Twelve impenetrable particles of unequal masses

Point particles of masses 4, 3, 4, 3, 4, 3, 3, 4, 4, 3, 4 and 4 keep that order in a hard box of length 1. H = −Σ(1/mᵢ)∂ᵢ², and ψ vanishes at every contact, so this is a billiard in a 12-simplex. Bound its ground energy E, in units of π².

Bounds are rounded outwards (lower ones down, upper ones up). Percentages come from the printed bounds.

Equal masses m are free fermions with E = 650/m, and adding mass lowers E, so 325/2 ≤ E ≤ 650/3.

Let s₀, …, s₁₂ be the gaps. Their product φ is positive, and its local energy Hφ/φ, whose minimum is a lower bound (Barta), is 1/(2s₀s₁) + 2/(3s₁s₂) + 1/(2s₂s₃) + 2/(3s₃s₄) + 1/(2s₄s₅) + 2/(3s₅s₆) + 2/(3s₆s₇) + 1/(2s₇s₈) + 1/(2s₈s₉) + 2/(3s₉s₁₀) + 1/(2s₁₀s₁₁) + 1/(2s₁₁s₁₂). Apply AM–GM with the weights (8, 7, 6, 7, 5, 7, 7, 6, 6, 7, 5, 8)/79. The resulting monomial is least at s = (8, 15, 13, 13, 12, 12, 14, 13, 12, 13, 12, 13, 8)/158, so π²E ≥ 8×79³/(8¹⁶·12⁴⁸·13⁶⁵·14¹⁴·15¹⁵·20¹⁰·21³⁵·24¹⁸·32¹⁶)^(1/79), or E ≥ 112.2.

Dropping the kinetic energy of every (k + 1)-th particle turns it into a wall that may stand anywhere. A block between walls costs e/length², and by Hölder the blocks together cost at least (Σ∛e)³. Unequal blocks are triangles and tetrahedra, certified by finite elements. Their e and all cube roots are rounded down.

k | frozen particles | blocks' masses and e | cost
1 | 1, 3, 5, 7, 9, 11 | (3) 1/3; (3) 1/3; (3) 1/3; (4) 1/4; (3) 1/3; (4) 1/4 | (0.693 + 0.693 + 0.693 + 0.629 + 0.693 + 0.629)³ ≥ 65.45
1 | 2, 4, 6, 8, 10, 12 | (4) 1/4; (4) 1/4; (4) 1/4; (3) 1/3; (4) 1/4; (4) 1/4 | (0.629 + 0.629 + 0.629 + 0.693 + 0.629 + 0.629)³ ≥ 56.53
2 | 1, 4, 7, 10 | (3, 4) 1.450; (4, 3) 1.450; (4, 4) 5/4; (4, 4) 5/4 | (1.131 + 1.131 + 1.077 + 1.077)³ ≥ 86.11
2 | 2, 5, 8, 11 | (4) 1/4; (4, 3) 1.450; (3, 3) 5/3; (4, 3) 1.450; (4) 1/4 | (0.629 + 1.131 + 1.185 + 1.131 + 0.629)³ ≥ 104.1
2 | 3, 6, 9, 12 | (4, 3) 1.450; (3, 4) 1.450; (3, 4) 1.450; (3, 4) 1.450 | (1.131 + 1.131 + 1.131 + 1.131)³ ≥ 92.59
3 | 1, 5, 9 | (3, 4, 3) 4.304; (3, 3, 4) 4.237; (3, 4, 4) 3.888 | (1.626 + 1.618 + 1.572)³ ≥ 111.7
3 | 2, 6, 10 | (4) 1/4; (4, 3, 4) 3.835; (3, 4, 4) 3.888; (4, 4) 5/4 | (0.629 + 1.565 + 1.572 + 1.077)³ ≥ 113.5
3 | 3, 7, 11 | (4, 3) 1.450; (3, 4, 3) 4.304; (4, 4, 3) 3.888; (4) 1/4 | (1.131 + 1.626 + 1.572 + 0.629)³ ≥ 121.8
3 | 4, 8, 12 | (4, 3, 4) 3.835; (4, 3, 3) 4.237; (4, 3, 4) 3.835 | (1.565 + 1.618 + 1.565)³ ≥ 107.0

Each particle moves in k of its k + 1 rows, so E ≥ 65.45 + 56.53 ≥ 121.9, E ≥ (86.11 + 104.1 + 92.59)/2 ≥ 141.4 and E ≥ (111.7 + 113.5 + 121.8 + 107.0)/3 ≥ 151.3. From above, try Πsᵃ, with a power a for each gap.

gap | adjacent Σ1/m | a | Σ(1/m)/(2a − 1) | mean s
s₀ | 1/4 | 5/4 | 1/6 | 3.5/51 = 0.069
s₁ | 1/4 + 1/3 = 7/12 | 3/2 | 7/24 | 4/51 = 0.078
s₂ | 1/3 + 1/4 = 7/12 | 3/2 | 7/24 | 4/51 = 0.078
s₃ | 1/4 + 1/3 = 7/12 | 3/2 | 7/24 | 4/51 = 0.078
s₄ | 1/3 + 1/4 = 7/12 | 3/2 | 7/24 | 4/51 = 0.078
s₅ | 1/4 + 1/3 = 7/12 | 3/2 | 7/24 | 4/51 = 0.078
s₆ | 1/3 + 1/3 = 2/3 | 3/2 | 1/3 | 4/51 = 0.078
s₇ | 1/3 + 1/4 = 7/12 | 3/2 | 7/24 | 4/51 = 0.078
s₈ | 1/4 + 1/4 = 1/2 | 3/2 | 1/4 | 4/51 = 0.078
s₉ | 1/4 + 1/3 = 7/12 | 3/2 | 7/24 | 4/51 = 0.078
s₁₀ | 1/3 + 1/4 = 7/12 | 3/2 | 7/24 | 4/51 = 0.078
s₁₁ | 1/4 + 1/4 = 1/2 | 3/2 | 1/4 | 4/51 = 0.078
s₁₂ | 1/4 | 5/4 | 1/6 | 3.5/51 = 0.069

With Σ(2a + 1) = 51 and the fourth column's sum, Dirichlet's integral gives π²E ≤ 50×49×(7/2)/4. A polynomial factor improves on it:

degree | terms | E ≤ | excess over 162.5 | time
0 | 1 | 217.3 | 34% | 9 ms
1 | 13 | 215.0 | 32% | 6 ms
2 | 91 | 200.8 | 24% | 20 ms
3 | 455 | 196.8 | 21% | 0.6 s

So 162.5 ≤ E ≤ 196.8, where the lower bound is the equal-mass one, which no later step beats. The last trial state has the mean gaps (0.061, 0.080, 0.080, 0.080, 0.081, 0.081, 0.084, 0.081, 0.077, 0.080, 0.080, 0.076, 0.061), which as rounded add up to 1.002.